Certifying the spin gap of octadecanonaene in the Hubbard model

The molecule is C₁₈H₂₀, with the SMILES C=CC=CC=CC=CC=CC=CC=CC=CC=C. Its 18 carbons, numbered in that order, have one π orbital each, and the 17 bonds are 1–2–…–18. The Hamiltonian is H = −t Σ hᵢⱼ + U Σ nᵢ↑nᵢ↓, where hᵢⱼ = Σσ (c†ᵢσ cⱼσ + h.c.) hops along a bond. Here t = 1 and U = 1, so energies are in units of t.

For 18 π electrons in this finite lattice model, E(M) is the lowest energy with Sᶻ = M, that is, with total spin at least M. Is the ground state a singlet, and by what margin?

Bounds are rounded outwards (lower ones down, upper ones up). Gaps and percentages come from the rounded numbers.

The Hückel levels are ±1.973, ±1.892, ±1.759, ±1.578, ±1.355, ±1.094, ±0.803, ±0.491 and ±0.165, so 18 free electrons close a shell below a gap of 0.330. Atoms 1, 3, 5, 7, 9, 11, 13, 15 and 17 form one sublattice, against nine in the other, so Lieb's theorem gives S = 0, but not the size of the gap.

Free electrons have −22.22 at M = 0 and −21.89 at M = 1. With the interaction, matrix-product states of bond dimension 200 give E(0) ≤ −18.071 and E(1) ≤ −17.803.

The trial states suggest Δ = E(1) − E(0) ≈ 0.268, but a positive lower bound on Δ needs a lower bound on E(1) above −18.071. We minimize ⟨H⟩ over moments for which ⟨A†B⟩ is a positive semidefinite matrix, and verify the dual solution in interval arithmetic. The sector enters as ⟨A†Z⟩ = 0 for Z = Σnᵢ − 18 and, for M = 1, the total Sᶻ − 1. Moments are averaged over particle–hole conjugation and the twofold symmetry of H. Rung 0 draws A and B from 1, cᵢσ, nᵢ, nᵢ↑nᵢ↓, cᵢ↑cᵢ↓ and the spins Sᵢ, and each later rung adds a family, all together with adjoints, spin-rotated images and i ↔ j.

rung | added | moments | seconds | E(0) ≥ | E(1) ≥ | Δ ≥ | Δ ≤
0 | – | 378 and 657 | 0.7 | −22.220 | −21.889 | −3.818 | 4.417
1 | nᵢ↓cᵢ↑ on the 18 atoms | 495 and 891 | 1.1 | −18.426 | −18.140 | −0.069 | 0.623
2 | Sᶻᵢcⱼ↑ + S⁻ᵢcⱼ↓ on the 17 bonds | 903 and 1723 | 5.2 | −18.255 | −17.985 | 0.086 | 0.452
3 | Sᶻᵢcₖ↑ + S⁻ᵢcₖ↓ on the 16 pairs i, k two bonds apart | 1528 and 2987 | 21 | −18.184 | −17.928 | 0.143 | 0.381
4 | c†ᵢσ cⱼσ′ and cᵢσ cⱼσ′ on the 17 bonds | 2048 and 4189 | 47 | −18.173 | −17.916 | 0.155 | 0.370

Rung 2 is the first to prove Δ > 0, and the last bracket is 80% as wide as the expected gap. So the ground state is a singlet, and these bounds put every other spin at least 0.155 higher. The differences of each rung's two lower bounds, 0.286, 0.270, 0.256 and 0.257 from rung 1 on, are only estimates. At rung 2, a rotation-invariant mixture with only ⟨S²⟩ ≥ 2 has 903 moments and gives E(1) ≥ −18.255, a loss of 0.270.

Some uncertified moments at rung 4, beside the symmetry-averaged trial states', are:

moment | M = 0, optimum | M = 0, trial | M = 1, optimum | M = 1, trial
⟨Sᶻ₁⟩ | 0.000 | 0.000 | 0.129 | 0.130
⟨Sᶻ₂⟩ | 0.000 | 0.000 | −0.014 | −0.020
⟨Sᶻ₃⟩ | 0.000 | 0.000 | 0.110 | 0.120
⟨Sᶻ₄⟩ | 0.000 | 0.000 | −0.002 | −0.012
⟨Sᶻ₅⟩ | 0.000 | 0.000 | 0.092 | 0.105
⟨Sᶻ₆⟩ | 0.000 | 0.000 | 0.018 | 0.006
⟨Sᶻ₇⟩ | 0.000 | 0.000 | 0.074 | 0.084
⟨Sᶻ₈⟩ | 0.000 | 0.000 | 0.037 | 0.031
⟨h₁₂⟩ | 1.641 | 1.670 | 1.571 | 1.596
⟨h₂₃⟩ | 1.018 | 0.991 | 1.082 | 1.066
⟨h₃₄⟩ | 1.422 | 1.451 | 1.298 | 1.307
⟨h₄₅⟩ | 1.120 | 1.093 | 1.230 | 1.237
⟨h₅₆⟩ | 1.360 | 1.396 | 1.203 | 1.192
⟨h₆₇⟩ | 1.158 | 1.128 | 1.293 | 1.323
⟨h₇₈⟩ | 1.337 | 1.375 | 1.163 | 1.131
⟨h₈₉⟩ | 1.171 | 1.141 | 1.317 | 1.364

For other values of U the first rungs give these lower bounds on Δ.

U | E(0) ≤ | E(1) ≤ | difference | rung 1 | rung 2
2 | −14.653 | −14.429 | 0.224 | −0.659 | −0.218
4 | −9.965 | −9.806 | 0.159 | −1.373 | −0.615
8 | −5.691 | −5.598 | 0.093 | −1.373 | −0.657
16 | −2.966 | −2.918 | 0.048 | −0.864 | −0.419